Ising triangular-lattice fragment of six spins with a mode that stretches three bonds

With Pauli matrices X, Y, Z, and no cut-off on the quanta, whose energy is the unit,
H = h + a†a + gV(a + a†), g = 0.6,
h = X₁ + X₂ + X₃ + X₄ + X₅ + X₆ + Z₁Z₂ + Z₁Z₆ + Z₂Z₃ + Z₂Z₅ + Z₂Z₆ + Z₃Z₄ + Z₃Z₅ + Z₄Z₅,
V = Z₁Z₆ + Z₂Z₅ + Z₃Z₄.
Enclose the lowest energy E.

Bounds are rounded outwards (lower ones down, upper ones up). Gaps come from the printed numbers.

h has the lowest level −7.346. With |A|² = A†A, dropping |a + gV|² leaves h − 0.36V² ≥ −9.129, where
V² = 3 + 2(Z₁Z₂Z₅Z₆ + Z₁Z₃Z₄Z₆ + Z₂Z₃Z₄Z₅).
The bound ignores the commutators
C = [h, V] = −2i(Y₁Z₆ + Z₁Y₆ + Y₂Z₅ + Z₂Y₅ + Y₃Z₄ + Z₃Y₄),
D = [V, C] = −4(X₁ + X₂ + X₃ + X₄ + X₅ + X₆),
C†C = 24 + 8(X₁X₆ + X₂X₅ + X₃X₄) + 8(Y₁Y₂Z₅Z₆ + Y₁Z₂Y₅Z₆ + Z₁Y₂Z₅Y₆ + Z₁Z₂Y₅Y₆ + Y₁Y₃Z₄Z₆ + Y₁Z₃Y₄Z₆ + Z₁Y₃Z₄Y₆ + Z₁Z₃Y₄Y₆ + Y₂Y₃Z₄Z₅ + Y₂Z₃Y₄Z₅ + Z₂Y₃Z₄Y₅ + Z₂Z₃Y₄Y₅).

Eigenstates have ⟨[H, Va]⟩ = ⟨(C − V)a − gV²⟩ = 0. Adding cg times this and its adjoint turns the square into |a + g(1 − c)V − gcC|², and leaves h − g²[(1 + c²)V² − c(1 − c)D + c²C†C]. Its lowest level, a lower bound on E for any c, is at least −8.979 at c = 0.03, −8.902 at 0.05, −8.794 at 0.1, −8.813 at 0.15 and −8.984 at 0.2 (near the best of eleven values tried, 30 ms in all). For c = 0.1 the operator is
h − 0.3636V² + 0.0324D − 0.0036C†C = −1.1772 + 0.8704(X₁ + X₂ + X₃ + X₄ + X₅ + X₆) + Z₁Z₂ + Z₁Z₆ + Z₂Z₃ + Z₂Z₅ + Z₂Z₆ + Z₃Z₄ + Z₃Z₅ + Z₄Z₅ − 0.0288(X₁X₆ + X₂X₅ + X₃X₄) − 0.0288(Y₁Y₂Z₅Z₆ + Y₁Z₂Y₅Z₆ + Z₁Y₂Z₅Y₆ + Z₁Z₂Y₅Y₆ + Y₁Y₃Z₄Z₆ + Y₁Z₃Y₄Z₆ + Z₁Y₃Z₄Y₆ + Z₁Z₃Y₄Y₆ + Y₂Y₃Z₄Z₅ + Y₂Z₃Y₄Z₅ + Z₂Y₃Z₄Y₅ + Z₂Z₃Y₄Y₅) − 0.7272(Z₁Z₂Z₅Z₆ + Z₁Z₃Z₄Z₆ + Z₂Z₃Z₄Z₅).

The adiabatic bound works with the coordinate q = (a + a†)/2 instead. The zero-point energy of an oscillator of frequency κ gives a†a ≥ (1 − κ²)q² − (1 − κ)/2, and what is left can be minimized at each q. The lowest level of h + 1.2qV is concave in q, so it lies above its chords, and its slope is at most 3.6 in size. At q = −2.4, −2, …, 2.4 it is at least −11.551, −10.274, −9.073, −8.02, −7.275, −7.048, −7.346, −8.016, −8.93, −10.003, −11.178, −12.422, −13.711. With κ = 0.1 the worst piece is −6.478 − 2.9375q + 0.99q² − 0.45, at q ≈ 1.484, so E ≥ −9.108. A finer and wider grid gives −9.100 at κ = 0.1, and a coherent state at q = 1.5 gives E ≤ −8.626.

Ritz gives −7.874 with 1 quantum, −8.202 with 2, −8.541 with 4 and −8.6803 with 8. From below, E ≥ x if every 64×64 pivot Fₙ = h + n − x − (n + 1)g²VFₙ₊₁⁻¹V is positive, where a completed square shows Fₙ ≥ n/2 for large n. With that and Ritz at 28 quanta, E is in [−8.6844601, −8.6844600] (0.2 s). Relative to the shift from h's level (≈ 1.34) the gaps are 33% (square), 8.2% (commutator) and 31% (adiabatic).

uncertified means | h | V² | D | C†C
lowest level at c = 0 | −6.93 | 6.11 | 15.89 | 33.26
at c = 0.1 | −6.69 | 6.66 | 13.77 | 35.45
Ritz state, with ⟨a†a⟩ ≈ 2.1 | −6.45 | 6.94 | 12.42 | 40.78

As g varies, with the lower bounds on the left:
g | square | commutator (c) | adiabatic (κ) | E | coherent state
0.15 | −7.434 | −7.400 (0.15) | −7.533 (0.8) | [−7.387, −7.386] | −7.372
0.3 | −7.714 | −7.582 (0.15) | −7.800 (0.55) | [−7.533, −7.532] | −7.483
0.45 | −8.246 | −7.982 (0.15) | −8.244 (0.25) | [−7.889, −7.888] | −7.813
0.6 | −9.129 | −8.794 (0.1) | −9.100 (0.1) | [−8.685, −8.684] | −8.626
0.9 | −12.345 | −12.103 (0.05) | −12.500 (0.05) | [−12.027, −12.026] | −12.007
1.2 | −17.591 | −17.435 (0.05) | −17.888 (0) | [−17.395, −17.394] | −17.385